Ground-state bootstrap of a Fermi–Pasta–Ulam–Tsingou chain with fixed ends

On the whole of ℝ², with ħ = 1, H = ½(p_x² + p_y²) + V and
  V = 0.5[x² + (y − x)² + y²] + 0.1[x⁴ + (y − x)⁴ + y⁴] − (x² + y²).
Bound the ground energy E₀ on both sides.

Bounds, including derived ones, are rounded outwards (lower ones down, upper ones up). Widths and growth factors come from the printed numbers, and keep two significant digits.

Expanded, V = 0.2x⁴ − 0.4x³y + 0.6x²y² − 0.4xy³ + 0.2y⁴ − xy. The ground state is invariant under (x, y) → (−x, −y) and (x, y) → (y, x). The partial derivatives of V are
  V_x = 0.8x³ − 1.2x²y + 1.2xy² − 0.4y³ − y
  V_y = −0.4x³ + 1.2x²y − 1.2xy² + 0.8y³ − x
Stationarity, ⟨[H, O]⟩ = 0, gives
  O = xp_x: ⟨p_x²⟩ = 0.8⟨x⁴⟩ − 1.2⟨x³y⟩ + 1.2⟨x²y²⟩ − 0.4⟨xy³⟩ − ⟨xy⟩
So E₀ = ⟨ε⟩, with ε = 0.6x⁴ − 1.2x³y + 1.8x²y² − 1.2xy³ + 0.6y⁴ − 2xy.

Every state has ⟨O†O⟩ ≥ 0, and the ground state also has ⟨O†[H, O]⟩ ≥ 0, as O cannot lower its energy. For O = ∂_x + W, with a polynomial W, these are ⟨P⟩ ≥ 0 and ⟨N⟩ ≥ 0, where
  P = xV_x + W² − W_x, N = ½V_xx − 2WV_x + 0.5|∇W|², and likewise in the other variables.

From below:
  O = ∂_x + 1.1x − 0.9y: P₁ = 0.8x⁴ − 1.2x³y + 1.2x²y² − 0.4xy³ + 1.21x² − 2.98xy + 0.81y² − 1.1
  O = ∂_y − 0.9x + 1.1y: P₂ = −0.4x³y + 1.2x²y² − 1.2xy³ + 0.8y⁴ + 0.81x² − 2.98xy + 1.21y² − 1.1
  ε − 0.5P₁ − 0.5P₂ = 0.2x⁴ − 0.4x³y + 0.6x²y² − 0.4xy³ + 0.2y⁴ − 1.01x² + 0.98xy − 1.01y² + 1.1
This equals −0.27 + vᵀGv, where the positive pivots of G's Gaussian elimination show that it is a sum of squares:
  v = (y², xy, x², 1), G = [0.2, −0.2, 0.19, −0.505; −0.2, 0.22, −0.2, 0.49; 0.19, −0.2, 0.2, −0.505; −0.505, 0.49, −0.505, 1.37], pivots ≈ 0.20, 0.020, 0.015, 0.0097
Hence E₀ ≥ −0.27.

From above:
  O = ∂_x + 1.2x − 0.3y: N₃ = −1.92x⁴ + 3.36x³y − 3.6x²y² + 1.68xy³ − 0.24y⁴ + 1.2x² + 1.2xy + 0.765
  O = ∂_y − 0.3x + 1.2y: N₄ = −0.24x⁴ + 1.68x³y − 3.6x²y² + 3.36xy³ − 1.92y⁴ + 1.2xy + 1.2y² + 0.765
  −ε − 0.43N₃ − 0.43N₄ = 0.3288x⁴ − 0.9672x³y + 1.296x²y² − 0.9672xy³ + 0.3288y⁴ − 0.516x² + 0.968xy − 0.516y² − 0.6579
This equals −0.93 + vᵀGv:
  v = (y², xy, x², 1), G = [0.3288, −0.4836, 0.2, −0.258; −0.4836, 0.896, −0.4836, 0.484; 0.2, −0.4836, 0.3288, −0.258; −0.258, 0.484, −0.258, 0.2721], pivots ≈ 0.33, 0.18, 0.013, 0.0076
Hence E₀ ≤ 0.93.

Give weight 1 to x and y and weight 2 to each momentum. Both conditions, for all O up to a total weight, and stationarity, for products of two such O, form a semidefinite program in the moments. Its least and greatest ⟨H⟩ bound E₀, and its duals are checked exactly. The width between the bounds is relative to the zero-point energy, E₀ − min V ≈ 1.57.

constraints | free moments | lower | upper | width | seconds
⟨V⟩ with position moments only | 5 | −1.2501 | none | — | 0.03
weight 2, without ⟨O†[H, O]⟩ ≥ 0 | 5 | −0.23 | none | — | 0.03
weight 2 (8 operators) | 5 | −0.23 | 0.72 | 0.61 | 0.06
weight 3 (16 operators) | 10 | 0.263 | 0.52 | 0.16 | 0.09
weight 4 (30 operators) | 16 | 0.3156 | 0.380 | 0.041 | 0.2
weight 5 (50 operators) | 25 | 0.317277 | 0.330 | 0.0081 | 0.3
weight 6 (80 operators) | 35 | 0.3173177 | 0.317334 | 1.0×10⁻⁵ | 1
weight 7 (120 operators) | 49 | 0.31731882 | 0.31731886 | 2.5×10⁻⁸ | 3

Trial states give E₀ ≤ 0.47 (Hartree product) and E₀ ≤ 0.31731884 (44 oscillator states a variable). The bootstrap's upper bound passes the first at weight 4.

With constraints left out at weight 6, each bound's distance from the opposite end of the best interval, [0.31731882, 0.31731884], grows by the factor in brackets:

restriction | lower | upper
no product of two momenta | 0.317248 (×62) | 0.357 (×2600)
no O above weight 2 mixes variables | 0.302 (×13000) | 0.393 (×5000)
⟨O†O⟩ only without momenta | 0.3173170 (×1.6) | 0.31810 (×51)
⟨O†[H, O]⟩ ≥ 0 only to weight 5, stationarity kept | 0.317277 (×37) | 0.330 (×840)
⟨O†O⟩ only to weight 5 | 0.3173172 (×1.4) | 0.31792 (×40)

The same constraints bound other means. The further columns are uncertified.

mean of | certified at weight 6 | a loose optimum at weight 2, without ⟨O†[H, O]⟩ ≥ 0 | Hartree product state
x² | [1.59190, 1.59196] | 2.28 | 1.93
xy | [1.33707, 1.33713] | 2.04 | 1.63
x⁴ | [4.60924, 4.60945] | 5.98 | 5.69
p_x² | [0.65723, 0.65727] | 0.53 | 0.86

The covariance of x and y is in [1.33707, 1.33713], so they are correlated. The variance of x is at least 1.591, so the dipole sum rule makes its polarizability at least 4 × 1.591² ≥ 10.125. The harmonic approximation min V + ½Σω, with min V ≈ −1.25 and ω ≈ 1.41, 2.00, gives 0.455, which is provably too high.